Delsarte–Yudin and Cohn–Woo three-point bounds for 34 particles on the sphere S⁴ with the Yukawa repulsion exp(−4r)/r

N = 34 classical particles lie on the unit sphere in ℝ⁵, and r is the chord between two. The energy E sums exp(−4r)/r over all 561 pairs, and E₀ is its minimum.

Bounds are rounded outwards (lower ones down, upper ones up). The percentages that pairs and triples leave or close come from the printed bounds.

Write exp(−4r)/r as f(t), with t = x·y = 1 − r²/2. The zonal polynomials of S⁴ are P₁ = t, P₂ = (5t² − 1)/4, P₃ = (7t³ − 3t)/4, P₄ = (21t⁴ − 14t² + 1)/8, P₅ = (33t⁵ − 30t³ + 5t)/8, P₆ = (429t⁶ − 495t⁴ + 135t² − 5)/64, … By the addition theorem, each structure factor S_k = 1 + (1/17) Σ_pairs P_k(t) is a sum of squares. For h = Σ c_k P_k,
E = 578 c₀ − 17 h(1) + Σ_pairs (f − h) + 17 Σ_(k≥1) c_k S_k,
so E₀ ≥ 578 c₀ − 17 h(1) if h ≤ f and c₁, c₂, … ≥ 0.

Where should h touch f? The uniform moments are ⟨t^j⟩ = 0, 1/5, 0, 3/35, 0, 1/21, … If S₁ to S_m vanished, a particle's 33 partners would have Σ t^j = 34⟨t^j⟩ − 1 = −1, 29/5, −1, 67/35, −1, 13/21, … up to j = m. Rule m, the Gauss or Radau quadrature for these sums, puts w partners at each root t of a polynomial. As f's derivatives are nonnegative, its Hermite interpolant there is an h ≤ f. Each has c_k ≥ 0, and proves E₀ ≥ 17 Σ w f. The last column is the rule's own 1 + Σ w P_(m+1)(t), which no real configuration can make negative. All entries are calculated from the unrounded t and w.
m | polynomial | t (w) | f(t) | lower bound | S_(m+1)
1 | 33t + 1 | −1/33 (33) | 0.002235 | 1.25 | −7.2
2 | (t + 1)(20t − 3) | −1 (5.17), 3/20 (27.83) | 0.0001677, 0.004167 | 1.98 | −7.1
3 | 35t² + 5t − 6 | −0.492 (14.88), 0.349 (18.12) | 0.0005784, 0.009120 | 2.954 | −2.0
4 | (t + 1)(21t² − t − 3) | −1 (1.25), −0.355 (16.54), 0.403 (15.21) | 0.0001677, 0.0008392, 0.01154 | 3.224 | −0.76
5 | 49t³ + 35t² − 11t − 5 | −0.837 (2.79), −0.293 (15.84), 0.416 (14.38) | 0.0002442, 0.0009995, 0.01226 | 3.2765 | 2.8
At m = 6, the rule has a root outside (−1, 1). Rule 5 has S₇ = 2.5, S₈ = −0.81, S₉ = 0.48, S₁₀ = 1.4, S₁₁ = 1.1. Imposing S_k ≥ 0 up to k = 20 gives 3.2819.

For an explicit h of degree 5, round the nodes to −0.8, −0.8, −0.3, −0.3, 0.4, 0.4 (doubled where h is tangent). Calculated unrounded and shown to 7 decimals, f's divided differences are
order 0: 0.0002666, 0.0002666, 0.0009804, 0.0009804, 0.0114137, 0.0114137
order 1: 0.000636, 0.0014277, 0.0028091, 0.0149047, 0.0511883
order 2: 0.0015834, 0.0027629, 0.0172794, 0.0518337
order 3: 0.0023591, 0.0120971, 0.0493633
order 4: 0.008115, 0.0310551
order 5: 0.0191167
h = 0.0002666 + 0.000636(t + 0.8) + 0.0015834(t + 0.8)² + 0.0023591(t + 0.8)²(t + 0.3) + 0.008115(t + 0.8)²(t + 0.3)² + 0.0191167(t + 0.8)²(t + 0.3)²(t − 0.4)
= 0.0022686 + 0.0071599t + 0.0169507t² + 0.0356967t³ + 0.0425252t⁴ + 0.0191167t⁵
= 0.0093038 + 0.0270101 P₁ + 0.0362407 P₂ + 0.0303289 P₃ + 0.0162001 P₄ + 0.0046344 P₅.
Here f − h = (t + 0.8)²(t + 0.3)²(t − 0.4)² f⁽⁶⁾(ξ)/720 ≥ 0, h(1) = 0.123718 and E₀ ≥ 3.274.

Could real particles follow rule 5? Call its shells A, B, C. The polynomials ℓ_a = Σ ℓ_ak P_k that are 1 on shell a and 0 on the others are 0.1146 − 0.18 P₁ + 1.1749 P₂, 0.3839 − 1.0924 P₁ − 2.0756 P₂, 0.5015 + 1.2723 P₁ + 0.9007 P₂. Sums of their products would be uniform averages, so a pair in shell c, at t, would carry 34 Σ ℓ_ak ℓ_bk P_k(t)/n_k − ℓ_a(1)δ_bc − ℓ_b(1)δ_ac triangles with the other sides a and b, where n_k = 1, 5, 14 counts harmonics. The table uses the unrounded t and ℓ, and takes each triangle on one of its sides.
ab on c | Gram determinant | count
AA on A | −2.273 | 0.14
AB on A | −0.897 | −0.542
AC on A | 0.009 | 2.19
BB on A | −0.016 | 4.763
BC on A | 0.245 | 11.615
CC on A | −0.335 | 0.57
BB on B | 0.692 | 6.708
BC on B | 0.727 | 7.289
CC on B | 0.467 | 5.041
CC on C | 0.625 | 7.712
The count is negative for AB on A. The count is positive, although a negative determinant forbids the triangle, for AA on A, BB on A and CC on A.

For three distinct particles x, y, z let u = x·y, v = x·z, p = y·z − uv and q = (1 − u²)(1 − v²). The zonal polynomials of the azimuths about x become Q₀ = 1, Q₁ = p, Q₂ = (4p² − q)/3, Q₃ = 2p³ − pq, Q₄ = (16p⁴ − 12p²q + q²)/5, Q₅ = (16p⁵ − 16p³q + 3pq²)/3, … Averaged over triples, M_k[i, j] = 32⟨u^i v^j Q_k⟩ + ⟨u^(i+j) (1 − u²)^k⟩ is positive semidefinite, by the same addition theorem, and the Gram determinant requires q ≥ p². A semidefinite program adds this up to total degree D, and interval arithmetic verifies its bound.
D | moments | nearest shells t (w) with w > 0.06, uncertified | lower bound | seconds
10 | 66 | …, −0.92 (1), −0.47 (8.2), −0.18 (9.6), 0.42 (13.8), 0.56 (0.1) | 3.2959 | 0.5
12 | 101 | …, −0.51 (6.1), −0.24 (10), −0.0006 (2), 0.42 (13.2), 0.54 (0.4) | 3.3082 | 1.2
14 | 146 | …, −0.55 (3), −0.38 (7.8), −0.13 (6.8), 0.26 (1.3), 0.43 (12.6) | 3.3125 | 4.3
16 | 203 | …, −0.45 (9), −0.24 (4.5), −0.04 (4.5), 0.37 (3), 0.44 (10.4) | 3.3185 | 25

The best of 1000 numerical descents has, numerically, 4 kinds of site (16 + 12 + 4 + 2), with t from −1 to 0.554. Its verified energy gives 3.3185 ≤ E₀ ≤ 3.3574. Pairs alone leave 2.2% of the upper bound. Triples close 18.5% of that at D = 10, 34.8% at D = 12, 40.5% at D = 14 and 48.5% at D = 16, leaving 1.2%.

At D = 12 the gain over pairs (uncertified) falls to 84% without M₀, 17% without M₁, 51% without M₂ and 76% without M₃. It stays above 95% without any one of q ≥ p², M₄ and M₅. These tests don't cover the other constraints. At D = 16, S₁ to S₉ are 0, 0.0011, 0, 0.0016, 0.10, 3.2, 0.93, 0.95, 0.13 in the relaxed optimum (where 0 means under 10⁻⁴) and 0, 0.0033, 0, 0.037, 0, 3.7, 0, 1.5, 0 in the trial. On the trial, the certificate's slack comes from penalized triangles (35%), M₂ (23%), M₃ (18%), M₄ (13%) and smaller terms (11%). No pair's slack can exceed the gap, so interval bounds on it show that a ground state has every r ≥ 0.42.